A lower bound worked in full for LiAsH₂ with As–H at 2.2 Å, (4e, 4o)

The model geometry is Cs, with these bond lengths in Å: Li–As 2.43; each As–H 1.54. Angles: H1–As–H2 91°, H1–As–Li 88°. From there As–H1 and As–H2 are set to 2.2 Å, the pieces moving rigidly. H is the Coulomb Hamiltonian of 4 electrons in the 4 natural orbitals of a ¹A′ CASSCF/def2-SVP solution, with 17 inner orbitals (13 a′, 4 a″) kept full.

Orbitals (Cs labels; main atomic weights):
1 (a′): σ(As–H); H 1s 50%, As 4p 49%
2 (a″): σ(As–H); H 1s 54%, As 4p 44%
3 (a″): σ*(As–H); As 4p 54%, H 1s 45%
4 (a′): σ*(As–H); As 4p 49%, H 1s 47%

With E_pq = Σ_σ a†_pσ a_qσ, and leaving out the constant energy of the nuclei and inner orbitals, H = Σ h_pq E_pq + ½ Σ (pq|rs)(E_pq E_rs − δ_qr E_ps). The integrals below, rounded to whole millihartrees (mEh), define this finite model, whose lower bounds say nothing about the continuum. Those not related to them by permutation symmetry are zero.
h₁₁ = −1163, h₂₂ = −1185, h₃₃ = −955, h₄₄ = −971, h₁₄ = 5, h₂₃ = −9
(11|11) = 311, (22|22) = 324, (33|33) = 332, (44|44) = 344, (11|22) = 307, (11|33) = 304, (11|44) = 320, (22|33) = 318, (22|44) = 317, (33|44) = 320
(12|12) = 88, (13|13) = 59, (14|14) = 82, (23|23) = 85, (24|24) = 62, (34|34) = 80
(11|14) = −10, (11|23) = 22, (12|13) = 60, (12|24) = −62, (12|34) = −79, (13|24) = −59, (13|34) = −58, (14|22) = −28, (14|23) = −72, (14|33) = −14, (14|44) = −8, (22|23) = 21, (23|33) = 2, (23|44) = 22, (24|34) = 60

Enclose its lowest singlet energy E by a trial state and a certificate short enough to check.

Energy bounds are rounded outwards (lower ones down, upper ones up), and floors on eigenvalues and the certificate's constant are rounded down. Gaps come from the printed energies.

The determinant Φ with occupations |2200⟩ has E₀ = 2h₁₁ + 2h₂₂ + (11|11) + (22|22) + 4(11|22) − 2(12|12) = −3009. These orthogonal functions have its spin:
E₃₂²Φ/2, with coupling to Φ (23|23) = 85, lies −2h₂₂ + 2h₃₃ − (22|22) + (33|33) − 4(11|22) + 4(11|33) + 2(12|12) − 2(13|13) = 514 above it
E₄₁²Φ/2, with coupling to Φ (14|14) = 82, lies −2h₁₁ + 2h₄₄ − (11|11) + (44|44) − 4(11|22) + 4(22|44) + 2(12|12) − 2(24|24) = 509 above it
E₃₁E₄₂Φ, with squared norm 4 and coupling to Φ 4(13|24) − 2(14|23) = −92
E₃₁²E₄₂²Φ/4, with coupling to Φ 0
On Φ and these, H − E₀ has the lower triangle [0; 85, 514; 82, 0, 509; −92, 302, 302, 2298; 0, 82, 85, −92, 953]. The coefficients 1, −0.21, −0.2, 0.09, 0.04 give E ≤ −3009 − 47.5816/1.1181 ≤ −3051.55. Full CI, which is numerically exact, gives E ≤ −3083.848, so the correlation energy E₀ − E is 74.848 mEh.

On 4 electrons, H is a sum over pairs of K = (h + h′)/3 + v, where h and h′ act on the pair's two electrons and v is their repulsion. A singlet has on average 3 singlet and 3 triplet pairs. Each costs at least K's lowest eigenvalue for its spin (the D condition). The normalized pair 11 has 2×(−1163)/3 + 311 = −464.3, and 12 has (−1163 − 1185)/3 + 307 ± 88. Here are K's blocks, as rounded lower triangles, each with a floor on its eigenvalues that was proved by exact elimination.
Singlet 11, 14, 22, 23, 33, 44: [−464.3; −11.8, −309.3; 88.0, −87.7, −466.0; 84.9, −138.0, 25.5, −310.3; 59.0, −82.0, 85.0, −1.4, −304.7; 82.0, −9.0, 62.0, 84.9, 80.0, −303.3] ≥ −587.6
Singlet 12, 13, 24, 34: [−387.7; 79.0, −343.0; −88.3, −151.0, −339.7; −131.0, −70.3, 79.0, −242.0] ≥ −493.2
Triplet 12, 13, 24, 34: [−563.7; −41.0, −461.0; −35.7, −7.0, −463.7; 13.0, −45.7, −41.0, −402.0] ≥ −589.7
Triplet 14, 23: [−473.3; −20.0, −480.3] ≥ −497.2
So E ≥ −3×587.6 − 3×589.7 = −3531.9, a gap of 599% of the correlation energy.

Holes give the Q condition. The full shell has the Fock elements F₁₁ = −1163 + 311 + 2×307 − 88 + 2×304 − 59 + 2×320 − 82 = 781, F₂₂ = −1185 + 324 + 2×307 − 88 + 2×318 − 85 + 2×317 − 62 = 788, F₃₃ = −955 + 332 + 2×304 − 59 + 2×318 − 85 + 2×320 − 80 = 1037, F₄₄ = −971 + 344 + 2×320 − 82 + 2×317 − 62 + 2×320 − 80 = 1063, F₁₄ = 23 and F₂₃ = −18, and the energy tr(h + F) = −605. Its 4 holes have −F for h and the same repulsion, and form 3 singlet and 3 triplet pairs.
Singlet 11, 14, 22, 23, 33, 44: [−209.7; −25.0, −212.7; 88.0, −87.7, −201.3; 84.9, −138.0, 38.2, −205.3; 59.0, −82.0, 85.0, 11.3, −359.3; 82.0, −22.2, 62.0, 84.9, 80.0, −364.7] ≥ −476.7
Singlet 12, 13, 24, 34: [−128.0; 88.0, −243.0; −97.7, −151.0, −238.0; −131.0, −79.7, 88.0, −300.0] ≥ −392.2
Triplet 12, 13, 24, 34: [−304.0; −32.0, −361.0; −26.3, −7.0, −362.0; 13.0, −36.3, −32.0, −460.0] ≥ −481.0
Triplet 14, 23: [−376.7; −20.0, −375.3] ≥ −396.1
So E ≥ −605 − 3×476.7 − 3×481.0 = −3478.1, a gap of 527%.

Subtracting squares first does better. Let γ_pq = ⟨E_pq⟩ and Γ_pq,rs = Σ_στ ⟨a†_pσ a†_qτ a_sτ a_rσ⟩ = Γ_qp,sr = Γ_rs,pq in a real state, so that ⟨H⟩ = Σ h_pq γ_pq + ½ Σ (pr|qs) Γ_pq,rs. ‖B‖² is ⟨B†B⟩ summed over any spin components, P†_pq = a†_p↑a†_q↓ + a†_q↑a†_p↓ (one term if p = q), and σ_pq = a†_p σ a_q with Pauli's matrices.
s₁ = ‖P†₁₂ + 0.59P†₁₃ − 0.55P†₂₄ − 0.31P†₃₄‖² = 3.4934 − 1.3481γ₁₁ − 1.3025γ₂₂ − 0.4442γ₃₃ − 0.3986γ₄₄ + 1.4658γ₁₄ − 1.521γ₂₃ + Γ₁₂,₁₂ + Γ₁₂,₂₁ + 0.3481Γ₁₃,₁₃ + 0.3481Γ₁₃,₃₁ + 0.3025Γ₂₄,₂₄ + 0.3025Γ₂₄,₄₂ + 0.0961Γ₃₄,₃₄ + 0.0961Γ₃₄,₄₃ + 1.18Γ₁₂,₁₃ − 1.1Γ₁₂,₂₄ + 1.18Γ₁₂,₃₁ − 0.62Γ₁₂,₃₄ − 1.1Γ₁₂,₄₂ − 0.62Γ₁₂,₄₃ − 0.649Γ₁₃,₂₄ − 0.3658Γ₁₃,₃₄ − 0.649Γ₁₃,₄₂ − 0.3658Γ₁₃,₄₃ + 0.341Γ₂₄,₃₄ + 0.341Γ₂₄,₄₃
s₂ = ‖P†₂₂ + 0.9P†₁₁ + 0.31P†₃₃ + 0.31P†₄₄‖² = 2.0022 − 0.81γ₁₁ − γ₂₂ − 0.0961γ₃₃ − 0.0961γ₄₄ + 0.405Γ₁₁,₁₁ + 0.5Γ₂₂,₂₂ + 0.04805Γ₃₃,₃₃ + 0.04805Γ₄₄,₄₄ + 0.9Γ₁₁,₂₂ + 0.279Γ₁₁,₃₃ + 0.279Γ₁₁,₄₄ + 0.31Γ₂₂,₃₃ + 0.31Γ₂₂,₄₄ + 0.0961Γ₃₃,₄₄
s₃ = ‖P†₂₂ − 0.78P†₁₄ + 0.77P†₂₃ + 0.23P†₃₃‖² = 3.4555 − 0.6084γ₁₁ − 1.5929γ₂₂ − 0.6458γ₃₃ − 0.6084γ₄₄ − 1.8942γ₂₃ + 0.6084Γ₁₄,₁₄ + 0.6084Γ₁₄,₄₁ + 0.5Γ₂₂,₂₂ + 0.5929Γ₂₃,₂₃ + 0.5929Γ₂₃,₃₂ + 0.02645Γ₃₃,₃₃ − 1.56Γ₁₄,₂₂ − 1.2012Γ₁₄,₂₃ − 1.2012Γ₁₄,₃₂ − 0.3588Γ₁₄,₃₃ + 1.54Γ₂₂,₂₃ + 0.23Γ₂₂,₃₃ + 0.3542Γ₂₃,₃₃
s₄ = ‖P†₁₁ + 0.71P†₂₃ − 0.5P†₁₄ + 0.25P†₄₄‖² = 2.5707 − 1.25γ₁₁ − 0.5041γ₂₂ − 0.5041γ₃₃ − 0.3125γ₄₄ + 1.25γ₁₄ + 0.5Γ₁₁,₁₁ + 0.25Γ₁₄,₁₄ + 0.25Γ₁₄,₄₁ + 0.5041Γ₂₃,₂₃ + 0.5041Γ₂₃,₃₂ + 0.03125Γ₄₄,₄₄ − Γ₁₁,₁₄ + 1.42Γ₁₁,₂₃ + 0.25Γ₁₁,₄₄ − 0.71Γ₁₄,₂₃ − 0.71Γ₁₄,₃₂ − 0.25Γ₁₄,₄₄ + 0.355Γ₂₃,₄₄
s₅ = ‖E₁₄ − 0.79E₂₃ + 0.3E₄₁ − 0.27E₃₂‖² = 0.09γ₁₁ + 0.0729γ₂₂ + 0.6241γ₃₃ + γ₄₄ + 1.09Γ₁₄,₄₁ + 0.697Γ₂₃,₃₂ + 0.6Γ₁₁,₄₄ − 1.014Γ₁₂,₄₃ − 1.742Γ₁₃,₄₂ + 0.4266Γ₂₂,₃₃
s₆ = ‖σ₂₂ + 0.91σ₁₁‖² = 2.4843γ₁₁ + 3γ₂₂ − 2.4843Γ₁₁,₁₁ − 1.82Γ₁₂,₁₂ − 3.64Γ₁₂,₂₁ − 3Γ₂₂,₂₂
s₇ = ‖P†₁₃ − 0.78P†₁₂ − 0.45P†₂₄ + 0.2P†₃₄‖² = 3.7018 − 1.6084γ₁₁ − 0.8109γ₂₂ − 1.04γ₃₃ − 0.2425γ₄₄ − 1.102γ₁₄ + 1.74γ₂₃ + 0.6084Γ₁₂,₁₂ + 0.6084Γ₁₂,₂₁ + Γ₁₃,₁₃ + Γ₁₃,₃₁ + 0.2025Γ₂₄,₂₄ + 0.2025Γ₂₄,₄₂ + 0.04Γ₃₄,₃₄ + 0.04Γ₃₄,₄₃ − 1.56Γ₁₂,₁₃ + 0.702Γ₁₂,₂₄ − 1.56Γ₁₂,₃₁ − 0.312Γ₁₂,₃₄ + 0.702Γ₁₂,₄₂ − 0.312Γ₁₂,₄₃ − 0.9Γ₁₃,₂₄ + 0.4Γ₁₃,₃₄ − 0.9Γ₁₃,₄₂ + 0.4Γ₁₃,₄₃ − 0.18Γ₂₄,₃₄ − 0.18Γ₂₄,₄₃
s₈ = ‖σ₂₄ − 0.99σ₁₃ − 0.26σ₄₂ + 0.25σ₃₁‖² = 0.1875γ₁₁ + 0.2028γ₂₂ + 2.9403γ₃₃ + 3γ₄₄ − 2.0852Γ₁₃,₁₃ − 1.0426Γ₁₃,₃₁ − 2.1352Γ₂₄,₂₄ − 1.0676Γ₂₄,₄₂ + 1.485Γ₁₁,₃₃ − 1.0148Γ₁₂,₃₄ − 2.0296Γ₁₂,₄₃ + 4.22Γ₁₄,₂₃ + 2.11Γ₁₄,₃₂ + 1.56Γ₂₂,₄₄
s₉ = ‖P†₂₄ + 0.6P†₁₃ + 0.18P†₁₂ − 0.05P†₃₄‖² = 2.7898 − 0.3924γ₁₁ − 1.0324γ₂₂ − 0.3625γ₃₃ − 1.0025γ₄₄ − 0.3γ₁₄ − 0.116γ₂₃ + 0.0324Γ₁₂,₁₂ + 0.0324Γ₁₂,₂₁ + 0.36Γ₁₃,₁₃ + 0.36Γ₁₃,₃₁ + Γ₂₄,₂₄ + Γ₂₄,₄₂ + 0.0025Γ₃₄,₃₄ + 0.0025Γ₃₄,₄₃ + 0.216Γ₁₂,₁₃ + 0.36Γ₁₂,₂₄ + 0.216Γ₁₂,₃₁ − 0.018Γ₁₂,₃₄ + 0.36Γ₁₂,₄₂ − 0.018Γ₁₂,₄₃ + 1.2Γ₁₃,₂₄ − 0.06Γ₁₃,₃₄ + 1.2Γ₁₃,₄₂ − 0.06Γ₁₃,₄₃ − 0.1Γ₂₄,₃₄ − 0.1Γ₂₄,₄₃
s₁₀ = ‖P†₁₁ − 0.91P†₂₂ + 0.11P†₄₄ − 0.08P†₃₃‖² = 1.8466 − γ₁₁ − 0.8281γ₂₂ − 0.0064γ₃₃ − 0.0121γ₄₄ + 0.5Γ₁₁,₁₁ + 0.41405Γ₂₂,₂₂ + 0.0032Γ₃₃,₃₃ + 0.00605Γ₄₄,₄₄ − 0.91Γ₁₁,₂₂ − 0.08Γ₁₁,₃₃ + 0.11Γ₁₁,₄₄ + 0.0728Γ₂₂,₃₃ − 0.1001Γ₂₂,₄₄ − 0.0088Γ₃₃,₄₄

In ⟨H⟩ − 101.8s₁ − 90s₂ − 62s₃ − 66s₄ − 21s₅ − 5.6s₆ − 14.3s₇ − 5s₈ − 8.9s₉ − 2s₁₀, these coefficients change:
constant: −3.4934×101.8 − 2.0022×90 − 3.4555×62 − 2.5707×66 − 3.7018×14.3 − 2.7898×8.9 − 1.8466×2 ≥ −1001.2
γ₁₁: −1163 + 1.3481×101.8 + 0.81×90 + 0.6084×62 + 1.25×66 − 0.09×21 − 2.4843×5.6 + 1.6084×14.3 − 0.1875×5 + 0.3924×8.9 + 2 ≈ −820.89
γ₂₂: −1185 + 1.3025×101.8 + 90 + 1.5929×62 + 0.5041×66 − 0.0729×21 − 3×5.6 + 0.8109×14.3 − 0.2028×5 + 1.0324×8.9 + 0.8281×2 ≈ −827.28
γ₃₃: −955 + 0.4442×101.8 + 0.0961×90 + 0.6458×62 + 0.5041×66 − 0.6241×21 + 1.04×14.3 − 2.9403×5 + 0.3625×8.9 + 0.0064×2 ≈ −837.52
γ₄₄: −971 + 0.3986×101.8 + 0.0961×90 + 0.6084×62 + 0.3125×66 − 21 + 0.2425×14.3 − 3×5 + 1.0025×8.9 + 0.0121×2 ≈ −887.01
γ₁₄: 10 − 1.4658×101.8 − 1.25×66 + 1.102×14.3 + 0.3×8.9 ≈ −203.29
γ₂₃: −18 + 1.521×101.8 + 1.8942×62 − 1.74×14.3 + 0.116×8.9 ≈ 230.43
Γ₁₁,₁₁: 155.5 − 0.405×90 − 0.5×66 + 2.4843×5.6 − 0.5×2 ≈ 98.96
Γ₁₂,₁₂: 307 − 101.8 + 1.82×5.6 − 0.6084×14.3 − 0.0324×8.9 ≈ 206.4
Γ₁₂,₂₁: 88 − 101.8 + 3.64×5.6 − 0.6084×14.3 − 0.0324×8.9 ≈ −2.4
Γ₁₃,₁₃: 304 − 0.3481×101.8 − 14.3 + 2.0852×5 − 0.36×8.9 ≈ 261.49
Γ₁₃,₃₁: 59 − 0.3481×101.8 − 14.3 + 1.0426×5 − 0.36×8.9 ≈ 11.27
Γ₁₄,₁₄: 320 − 0.6084×62 − 0.25×66 ≈ 265.78
Γ₁₄,₄₁: 82 − 0.6084×62 − 0.25×66 − 1.09×21 ≈ 4.89
Γ₂₂,₂₂: 162 − 0.5×90 − 0.5×62 + 3×5.6 − 0.41405×2 ≈ 101.97
Γ₂₃,₂₃: 318 − 0.5929×62 − 0.5041×66 ≈ 247.97
Γ₂₃,₃₂: 85 − 0.5929×62 − 0.5041×66 − 0.697×21 ≈ 0.33
Γ₂₄,₂₄: 317 − 0.3025×101.8 − 0.2025×14.3 + 2.1352×5 − 8.9 ≈ 285.09
Γ₂₄,₄₂: 62 − 0.3025×101.8 − 0.2025×14.3 + 1.0676×5 − 8.9 ≈ 24.75
Γ₃₃,₃₃: 166 − 0.04805×90 − 0.02645×62 − 0.0032×2 ≈ 160.03
Γ₃₄,₃₄: 320 − 0.0961×101.8 − 0.04×14.3 − 0.0025×8.9 ≈ 309.62
Γ₃₄,₄₃: 80 − 0.0961×101.8 − 0.04×14.3 − 0.0025×8.9 ≈ 69.62
Γ₄₄,₄₄: 172 − 0.04805×90 − 0.03125×66 − 0.00605×2 ≈ 165.6
Γ₁₁,₁₄: −20 + 66 = 46
Γ₁₁,₂₂: 88 − 0.9×90 + 0.91×2 = 8.82
Γ₁₁,₂₃: 120 − 1.42×66 = 26.28
Γ₁₁,₃₃: 59 − 0.279×90 − 1.485×5 + 0.08×2 ≈ 26.63
Γ₁₁,₄₄: 82 − 0.279×90 − 0.25×66 − 0.6×21 − 0.11×2 = 27.57
Γ₁₂,₁₃: 44 − 1.18×101.8 + 1.56×14.3 − 0.216×8.9 ≈ −55.74
Γ₁₂,₂₄: −124 + 1.1×101.8 − 0.702×14.3 − 0.36×8.9 ≈ −25.26
Γ₁₂,₃₁: 120 − 1.18×101.8 + 1.56×14.3 − 0.216×8.9 ≈ 20.26
Γ₁₂,₃₄: −118 + 0.62×101.8 + 0.312×14.3 + 1.0148×5 + 0.018×8.9 ≈ −45.19
Γ₁₂,₄₂: −56 + 1.1×101.8 − 0.702×14.3 − 0.36×8.9 ≈ 42.74
Γ₁₂,₄₃: −144 + 0.62×101.8 + 1.014×21 + 0.312×14.3 + 2.0296×5 + 0.018×8.9 ≈ −44.82
Γ₁₃,₂₄: −158 + 0.649×101.8 + 0.9×14.3 − 1.2×8.9 ≈ −89.74
Γ₁₃,₃₄: −116 + 0.3658×101.8 − 0.4×14.3 + 0.06×8.9 ≈ −83.95
Γ₁₃,₄₂: −144 + 0.649×101.8 + 1.742×21 + 0.9×14.3 − 1.2×8.9 ≈ −39.16
Γ₁₃,₄₃: −28 + 0.3658×101.8 − 0.4×14.3 + 0.06×8.9 ≈ 4.05
Γ₁₄,₂₂: −124 + 1.56×62 = −27.28
Γ₁₄,₂₃: −158 + 1.2012×62 + 0.71×66 − 4.22×5 ≈ −57.77
Γ₁₄,₃₂: −118 + 1.2012×62 + 0.71×66 − 2.11×5 ≈ −7.22
Γ₁₄,₃₃: −116 + 0.3588×62 ≈ −93.75
Γ₁₄,₄₄: −16 + 0.25×66 = 0.5
Γ₂₂,₂₃: 42 − 1.54×62 = −53.48
Γ₂₂,₃₃: 85 − 0.31×90 − 0.23×62 − 0.4266×21 − 0.0728×2 ≈ 33.74
Γ₂₂,₄₄: 62 − 0.31×90 − 1.56×5 + 0.1001×2 ≈ 26.5
Γ₂₃,₃₃: 4 − 0.3542×62 ≈ −17.96
Γ₂₃,₄₄: 120 − 0.355×66 = 96.57
Γ₂₄,₃₄: 44 − 0.341×101.8 + 0.18×14.3 + 0.1×8.9 ≈ 12.75
Γ₂₄,₄₃: 120 − 0.341×101.8 + 0.18×14.3 + 0.1×8.9 ≈ 88.75
Γ₃₃,₄₄: 80 − 0.0961×90 + 0.0088×2 ≈ 71.37
Sharing each, unrounded, among its equal moments gives new integrals, and a new K.
Singlet 11, 14, 22, 23, 33, 44: [−349.34; −15.39, −298.63; 8.82, −19.29, −347.58; 18.58, −32.49, 16.50, −306.63; 26.63, −66.29, 33.74, 41.61, −238.29; 27.57, −47.56, 26.50, 68.29, 71.37, −260.14] ≥ −357.88
Singlet 12, 13, 24, 34: [−345.39; 20.67, −280.04; −25.14, −64.45, −261.60; −45.00, −73.83, 89.15, −195.60] ≥ −357.88
Triplet 12, 13, 24, 34: [−340.58; 0.40, −302.59; −0.12, −25.29, −311.09; −0.18, −10.12, 0.40, −334.84] ≥ −340.67
Triplet 14, 23: [−308.41; −25.28, −307.30] ≥ −333.15
So E ≥ −1001.2 − 3×357.88 − 3×340.67 = −3096.85, a gap of 17%, and with the short trial state −3096.85 ≤ E ≤ −3051.55.

What each square buys, with the weights optimized afresh each time:
square | E ≥ with those up to it | E ≥ with all but it
s₁ | −3289 | −3348
s₂ | −3196.2 | −3232.6
s₃ | −3152.8 | −3163.7
s₄ | −3127.4 | −3143.6
s₅ | −3111.4 | −3118.2
s₆ | −3109.3 | −3107.4
s₇ | −3102.0 | −3106.4
s₈ | −3098.7 | −3100.6
s₉ | −3096.6 | −3098.7
s₁₀ | −3096.5 | −3096.6

A semidefinite program over all squares of aa, a†a† and a†a (DQG) certifies −3085.172 (a gap of 1.8%, in 0.02 s). Adding T1 and T2′, the sums of two squares of cubic operators whose three-electron terms cancel, gives −3083.864 (a gap of 0.021%, in 0.04 s).